Ground-state energy of soft matter on a line with the double-Gaussian potential exp(−0.15r²) − 0.25 exp(−0.45r²)

Identical classical particles lie on a line at mean density 1, with the pair energy v(r) = exp(−0.15r²) − 0.25 exp(−0.45r²). They may coincide. Bound e₀, the infimum of the energy per particle e over all periodic configurations, with any cell and any number of particles in it.

Bounds are rounded outwards (lower ones down, upper ones up). Unless stated otherwise, gaps come from the printed bounds.

Poisson summation gives, for any smooth and rapidly falling radial h,
e = [ĥ(0) − h(0)]/2 + ½ Σ n (v − h)(r) + ½ Σ m ĥ(k),
where n is the mean number of partners at distance r, m ≥ 0 is the Bragg intensity at |k| > 0 (1 for each reciprocal vector of a lattice), and transforms use exp(−2πik·x). The first term is Cohn and Kumar's bound if h ≤ v and ĥ ≥ 0. Numerically v̂(0) = 3.916, and v̂ dips to −0.097 at k = 0.27, so h = v isn't allowed. The evenly spaced crystal has its first Bragg shell at 1.000, and putting that at the dip would take (1.000/0.27) = 3.7 particles per site.

The best trial crystal from a wider scan, and four of its rivals, with each pair on a site costing v(0) = 0.75. Both v and e use the unrounded r, and e covers all shells, with the tail bounded.
crystal | per site | first three r (n) on other sites | v(r) | e, at most
evenly spaced | 4 | 4 (8), 8 (8), 12 (8) | 0.0905, 6.77×10⁻⁵, 4.2×10⁻¹⁰ | 1.48740
evenly spaced | 3 | 3 (6), 6 (6), 9 (6) | 0.255, 0.00452, 5.29×10⁻⁶ | 1.5283
evenly spaced | 2 | 2 (4), 4 (4), 6 (4) | 0.507, 0.0905, 0.00452 | 1.5803
evenly spaced | 1 | 1 (2), 2 (2), 3 (2) | 0.701, 0.507, 0.255 | 1.5830
evenly spaced | 5 | 5 (10), 10 (10), 15 (10) | 0.0235, 3.06×10⁻⁷, <10⁻¹² | 1.618

A certificate of degree 3. With x = 0.06πr² and y = πk²/0.06, the transform takes x, x², x³ times e⁻ˣ to 0.5 − y, 0.75 − 3y + y², 1.875 − 11.25y + 7.5y² − y³ times 0.06^(−1/2) e⁻ʸ. So
h = (0.74998 + 0.25987x + 0.074702x² − 0.013543x³) e⁻ˣ has
ĥ = 0.06^(−1/2) (0.910548375 − 0.33161725y − 0.0268705y² + 0.013543y³) e⁻ʸ.
Interval arithmetic proves h ≤ v and ĥ ≥ 0. It's nearly tight at r = 0 (v = 0.7500, h = 0.7500), r = 3.83 (v = 0.1104, h = 0.1104) and k = 0.26 (ĥ = 8.2×10⁻⁵). With ĥ(0) = 3.7173 it gives e₀ ≥ 1.4836.

Higher degrees, verified in the same way, with the best of five widths. Gaps are relative to the correlation energy, 0.4706, by which the upper bound undercuts the 1.958 of uncorrelated particles. The shells (uncertified) are the first with a weight over 0.001 in the relaxed optimum, the cheapest n, m ≥ 0 that obey Poisson's formula to that degree. No configuration need have them.
degree | x/πr² | r (n) | k (m) | lower bound | gap | seconds (for that width)
3 | 0.06 | 0 (2.82), 3.833 (7.75) | 0.263 (2.04) | 1.48377 | 0.77% | 0.03
7 | 0.06 | 0 (2.83), 3.83 (7.66), 7.661 (7.67) | 0.261 (2), 0.522 (2.01) | 1.48475 | 0.56% | 0.07
15 | 0.1 | 0 (2.83), 3.83 (7.66), 7.661 (7.66) | 0.261 (2), 0.522 (2) | 1.48475 | 0.56% | 0.1
Degrees 27 and 41 gave no better verified bound. So 1.48475 ≤ e₀ ≤ 1.48740.

The gap, from unrounded values, shell by shell in the best trial state:
shell | n or m | share of gap
r = 0 | 3 | under 0.1%
r = 4 | 8 | 0.7%
r = 8 | 8 | 4.0%
k = 0.25 | 2 | 33.4%
k = 0.5 | 2 | 57.9%
k = 0.75 | 2 | 4.0%
Farther shells supply under 0.1%.

The last h also proves e₀ ≥ 1.85975ρ − 0.375 at every density ρ. If no two particles are closer than r₀, h ≤ v is only needed beyond it, and degree 41 gives e ≥ 1.48500 for r₀ = 0.05, e ≥ 1.48577 for r₀ = 0.1 and e ≥ 1.48884 for r₀ = 0.2. So no configuration that keeps all particles 0.2 apart can reach e₀.

The relaxed optimum ignores that particles are indivisible. Its shells, unrounded, give the count X in a random interval of length 3.8 the variance 0.115, but an integer with that mean has at least 0.16. Averaging (X − 3)(X − 4) ≥ 0 gives Yamada's condition Σ n γ(r) ≥ 10.8, where γ is the overlap of two such windows, which ends at r = 3.8. So h + λγ ≤ v adds 5.4λ to the bound. With λ ≈ 0.0011 and a new h of degree 15, 1.48477 ≤ e₀ ≤ 1.48740, which closes 0.75% of the gap. The first shells move to r (n) = 0 (2.84), 3.842 (7.68), 7.682 (7.68), 10.842 (0.25).